Ising model on the maple-leaf lattice: how to share the energy among clusters

The infinite maple-leaf lattice consists of the integer points (x, y) with x + 3y not divisible by 7, with metric R² = x² + xy + y². Each site has a spin σ = ±1, and H = Σ J σᵢσⱼ − Σ h σᵢ, counting each pair once, with couplings labelled by symmetry class.

class | R² | example | pairs per site
1 | 1 | (1,0) to (2,0) | 1
1′ | 1 | (1,0) to (0,1) | 1
1″ | 1 | (0,1) to (1,1) | 1/2

Bound the ground-state energy per site, E₀, for (J₁, J₁′, J₁″, h) = (8, 3, 1, 10), (3, 3, 1, 5) and (5, −1, 3, 8).

With spatial averages M = ⟨σ⟩ and C = ⟨σᵢσⱼ⟩, the energy per site is E = J₁C₁ + J₁′C₁′ + (1/2)J₁″C₁″ − hM. If a cluster's energy ε averages to E over its symmetry images, then E₀ ≥ min ε. Equal shares divide each coefficient by the number of such terms in the cluster. Optimized shares, from a linear program, move weight between terms that are congruent under the lattice's symmetries. Consistent marginals also allow differences of congruent products that are not in H, which average to zero too. Every bound is checked exactly on all states. The clusters need not be nested, and a site's letter also stands for its value.

sites | cluster | terms in M, C₁, C₁′, C₁″ | states up to symmetry
4 | a (1,0), b (0,1), c (1,1), d (0,2) | 4, 2, 2, 1 | 10
6 | a (2,−1), b (1,0), c (2,0), d (0,1), e (1,1), f (2,1) | 6, 3, 3, 3 | 24
9 | a (1,−1), b (2,−1), c (1,0), d (2,0), e (3,0), f (0,1), g (1,1), k (2,1), l (0,2) | 9, 6, 6, 3 | 176
12 | a (2,0), b (0,1), c (1,1), d (2,1), e (3,1), f (0,2), g (2,2), k (−1,3), l (0,3), m (1,3), o (2,3), p (0,4) | 12, 6, 6, 6 | 700

The 6-site cluster can be checked by hand. The table below lists its states up to symmetry, with their sums of the terms in M, C₁, C₁′, C₁″, and their energies.
For (8, 3, 1, 10), equal shares for (M, C₁, C₁′, C₁″) are (−5/3, 8/3, 1, 1/6), which gives ε₁ ≥ −49/6. Adding (1/2)(a + d + f) − (1/2)(b + c + e), which averages to 0, gives ε₁′ ≥ −43/6.
For (3, 3, 1, 5), equal shares are (−5/6, 1, 1, 1/6), which gives ε₂ ≥ −23/6.
For (5, −1, 3, 8), equal shares are (−4/3, 5/3, −1/3, 1/2), which gives ε₃ ≥ −41/6. Adding (1/2)(a + d + f) − (1/2)(b + c + e), which averages to 0, gives ε₃′ ≥ −35/6.

abcdef | sums of its terms | 6ε₁ | 6ε₁′ | 6ε₂ | 6ε₃ | 6ε₃′
++++++ | 6, 3, 3, 3 | 9 | 9 | 9 | −15 | −15
+++++− | 4, 3, 1, 1 | 15 | 9 | 5 | −1 | −7
++++−+ | 4, −1, 1, 1 | −49 | −43 | −19 | −41 | −35
++++−− | 2, −1, 3, −1 | −19 | −19 | 1 | −35 | −35
+++−+− | 2, 3, −1, −1 | 21 | 9 | 1 | 13 | 1
+++−−+ | 2, −1, −1, 3 | −39 | −39 | −19 | −15 | −15
+++−−− | 0, −1, 1, 1 | −9 | −15 | 1 | −9 | −15
++−+−+ | 2, −1, −1, −1 | −43 | −31 | −23 | −27 | −15
++−+−− | 0, −1, 1, 1 | −9 | −3 | 1 | −9 | −3
++−−++ | 2, −1, −1, −1 | −43 | −43 | −23 | −27 | −27
++−−+− | 0, −1, −3, 1 | −33 | −39 | −23 | −1 | −7
++−−−+ | 0, −1, −3, 1 | −33 | −27 | −23 | −1 | 5
++−−−− | −2, −1, −1, 3 | 1 | 1 | 1 | 17 | 17
+−++−− | 0, −1, 1, −3 | −13 | −7 | −3 | −21 | −15
+−+−+− | 0, −1, 1, −3 | −13 | −19 | −3 | −21 | −27
+−+−−− | −2, −1, 3, −1 | 21 | 21 | 21 | −3 | −3
+−−+−+ | 0, 3, −3, −3 | 27 | 45 | −3 | 27 | 45
+−−+−− | −2, 3, −1, −1 | 61 | 73 | 21 | 45 | 57
+−−−+− | −2, −1, −1, −1 | −3 | −3 | −3 | 5 | 5
+−−−−− | −4, 3, 1, 1 | 95 | 101 | 45 | 63 | 69
−++−+− | 0, 3, −3, −3 | 27 | 9 | −3 | 27 | 9
−++−−− | −2, −1, −1, −1 | −3 | −15 | −3 | 5 | −7
−+−−−− | −4, −1, 1, 1 | 31 | 25 | 21 | 23 | 17
−−−−−− | −6, 3, 3, 3 | 129 | 129 | 69 | 81 | 81

For (8, 3, 1, 10), take σ = −1 only where x − y ≡ 0 mod 3 (18-site cell). Its moments (M, C₁, C₁′, C₁″) are (1/3, −1/3, −1/3, −1/3), so E₀ ≤ −43/6. The table gives a lowest state of each cluster under equal shares, and its lower bounds. Gaps, in brackets, are relative to the ordering energy (a uniformly random configuration’s energy minus this one’s), 43/6. Consistent marginals gain nothing over optimized shares on these clusters. An entry “same” repeats the bound to its left.

sites | lowest state | equal | optimized
4 | +−−+ | −21/2 (47%) | same
6 | ++++−+ | −49/6 (14%) | −43/6
9 | +−++−−−++ | −149/18 (16%) | −43/6
12 | +−−+−+−+−++− | −21/2 (47%) | same

So E₀ = −43/6. On 6 sites equal shares pick ++++−+, which, averaged over the cluster's symmetries, gives ⟨b⟩ = 1/3 but ⟨a⟩ = 1, although these are congruent.

For (3, 3, 1, 5), take σ = −1 only where 2x − y ≡ 1, 2, 5, 6, 10, 11 mod 14 (12-site cell). Its moments are (0, −1/3, −1, 1/3), so E₀ ≤ −23/6. Gaps, in brackets, are relative to the ordering energy, 23/6. Consistent marginals gain nothing over optimized shares on these clusters.

sites | lowest state | equal | optimized
4 | +−−+ | −11/2 (43%) | same
6 | ++−+−+ | −23/6 | same
9 | ++−−+++−− | −79/18 (14%) | −23/6
12 | +++−+−+++−++ | −11/2 (43%) | same

So E₀ = −23/6. On 9 sites equal shares pick ++−−+++−−, which gives ⟨c⟩ = −1/3 but ⟨a⟩ = 1/3.

For (5, −1, 3, 8), take σ = −1 only where x − 4y ≡ 1, 4, 5, 16, 17, 20 mod 21 (18-site cell). Its moments are (1/3, −1/3, 1, −1/3), so E₀ ≤ −35/6. Gaps, in brackets, are relative to the ordering energy, 35/6. Consistent marginals gain nothing over optimized shares on these clusters.

sites | lowest state | equal | optimized
4 | ++−− | −15/2 (29%) | same
6 | ++++−+ | −41/6 (17%) | −35/6
9 | +−++++−−− | −115/18 (9.5%) | −35/6
12 | ++−−+−−+−−++ | −15/2 (29%) | same

So E₀ = −35/6.

The linear programs for the two largest clusters took 0.06 s on 9 sites and 0.2 s on 12 sites.